Sharing out the kinetic energy in H₆⁵⁺ as a piece of the body-centred cubic lattice

Nuclei 1–6, each of charge 1, are fixed at (0,0,0), (0,0,2), (1,1,1), (1,3,3), (2,2,2) and (3,3,3), in units of 1.2/√3. An electron in ℝ³, at distances r₁, …, r₆ from them, has H = −½Δ − 1/r₁ − … − 1/r₆ in atomic units. How well do fragments of fewer than 6 nuclei bound its ground energy E from below?

Bounds are rounded outwards (lower ones down, upper ones up). Gaps, and the percentages of them closed, come from the printed bounds.

The point group C₂ makes the sites within {1,6}, {2,4} and {3,5} equivalent. The distances are
site | to 1 | to 2 | to 3 | to 4 | to 5 | to 6
1 | 0 | 1.39 | 1.2 | 3.02 | 2.4 | 3.6
2 | 1.39 | 0 | 1.2 | 2.30 | 1.96 | 3.02
3 | 1.2 | 1.2 | 0 | 1.96 | 1.2 | 2.4

If H is an average of Hamiltonians with charges on fewer sites, E is at least the average of their ground energies, since H's ground state is a trial state for each of these fragments. If each fragment's weight is shared among its images under C₂, it's enough to match the total charges 2 on {1,6}, 2 on {2,4} and 2 on {3,5}. Single atoms do best with charge 6 each and the weights 1/3, 1/3 and 1/3, which gives E ≥ −18. For more sites, a search with linear programs picks weights, and charges in steps of 0.5. Beyond pairs it skips some sets of sites, favouring the most spread out. Pairs are certified in spheroidal coordinates, larger fragments by Birman–Schwinger.

With nearest-neighbour pairs:
−½Δ − 4/r₁ − 2/r₃ (sites 1.2 apart) ≥ −9.691, weight 1/2
−½Δ − 4/r₂ − 2/r₃ (sites 1.2 apart) ≥ −9.691, weight 1/2
The charges add up: (1/2)(4) = 2 on {1,6}; (1/2)(4) = 2 on {2,4}; (1/2)(2) + (1/2)(2) = 2 on {3,5}. So E ≥ −(1/2)(9.691) − (1/2)(9.691) ≥ −9.691.

With all pairs:
−½Δ − 3/r₁ − 3/r₄ (sites 3.02 apart) ≥ −5.504, weight 1/3
−½Δ − 3/r₁ − 3/r₅ (sites 2.4 apart) ≥ −5.794, weight 1/3
−½Δ − 3/r₂ − 3/r₅ (sites 1.96 apart) ≥ −6.149, weight 1/3
The charges add up: (1/3)(3) + (1/3)(3) = 2 on {1,6}; (1/3)(3) + (1/3)(3) = 2 on {2,4}; (1/3)(3) + (1/3)(3) = 2 on {3,5}. So E ≥ −(1/3)(5.504) − (1/3)(5.794) − (1/3)(6.149) ≥ −5.816.

With triples:
−½Δ − 2/r₁ − 2/r₂ − 2.5/r₅ (sites 1.39, 2.4, 1.96 apart) ≥ −5.175, weight 1/3
−½Δ − 2/r₁ − 1.5/r₄ − 1.5/r₅ (sites 3.02, 2.4, 1.2 apart) ≥ −3.399, weight 1/3
−½Δ − 2.5/r₁ − 2/r₄ − 2/r₅ ≥ −5.026, weight 4/15
−½Δ − 2/r₂ − 2/r₃ − 2.5/r₄ (sites 1.2, 2.30, 1.96 apart) ≥ −5.363, weight 1/15
The charges add up: (1/3)(2) + (1/3)(2) + (4/15)(2.5) = 2 on {1,6}; (1/3)(2) + (1/3)(1.5) + (4/15)(2) + (1/15)(4.5) = 2 on {2,4}; (1/3)(2.5) + (1/3)(1.5) + (4/15)(2) + (1/15)(2) = 2 on {3,5}. So E ≥ −(1/3)(5.175) − (1/3)(3.399) − (4/15)(5.026) − (1/15)(5.363) ≥ −4.556.

With quadruples:
−½Δ − 1.5/r₁ − 1.5/r₂ − 1.5/r₄ − 1.5/r₅ (sites 1.39, 3.02, 2.4, 2.30, 1.96, 1.2 apart) ≥ −4.050, weight 1/3
−½Δ − 1.5/r₁ − 1.5/r₂ − 1.5/r₅ − 1.5/r₆ (sites 1.39, 2.4, 3.6, 1.96, 3.02, 1.2 apart) ≥ −3.884, weight 1/3
−½Δ − 1.5/r₁ − 1.5/r₃ − 1.5/r₄ − 1.5/r₅ (sites 1.2, 3.02, 2.4, 1.96, 1.2, 1.2 apart) ≥ −4.567, weight 1/3
The charges add up: (1/3)(1.5) + (1/3)(3) + (1/3)(1.5) = 2 on {1,6}; (1/3)(3) + (1/3)(1.5) + (1/3)(1.5) = 2 on {2,4}; (1/3)(1.5) + (1/3)(1.5) + (1/3)(3) = 2 on {3,5}. So E ≥ −(1/3)(4.050) − (1/3)(3.884) − (1/3)(4.567) ≥ −4.167.

All 6 nuclei together, with 10 Sturmian shells each, give −3.9355 ≤ E ≤ −3.9280 in 1.3 s. Gaps are measured from −3.9280.
fragments | site sets tried | lower | gap/(−E) | previous gap closed | added time
atoms | 3 | −18 | 358% | – | –
nearest-neighbour pairs | 3 | −9.691 | 147% | 59% | 0.2 s
all pairs | 9 | −5.816 | 48% | 67% | 0.3 s
triples | 8 | −4.556 | 16% | 67% | 12 s
quadruples | 8 | −4.167 | 6.1% | 62% | 19 s

By weight, the chosen pairs are 2.46 apart, against 1.96 over all 15 pairs. Searching again without one pair and its equivalents takes −5.816 to −5.879 for {1,5}, −5.817 for {1,4} and −5.817 for {2,5}. The pair bound lets each fragment choose its own state, with these uncertified moments:
state | ⟨−½Δ⟩ | ⟨1/r⟩ at 1,6 | ⟨1/r⟩ at 2,4 | ⟨1/r⟩ at 3,5
{1,4}, charges 3, 3 | 4.44 | 1.66 | 1.66 | –
{1,5}, charges 3, 3 | 4.30 | 1.68 | – | 1.68
{2,5}, charges 3, 3 | 4.11 | – | 1.71 | 1.71
all 6 | 1.0 | 0.614 | 0.757 | 1.12
On average they pay 4.28 of kinetic energy for 10.1 of attraction, where the real state pays 1.0 for 4.9.

The nuclei repel by at least 8.839, so the −5.816 from all pairs, unlike the atoms' bound, puts this geometry above −0.5, the energy of hydrogen and 5 distant bare nuclei.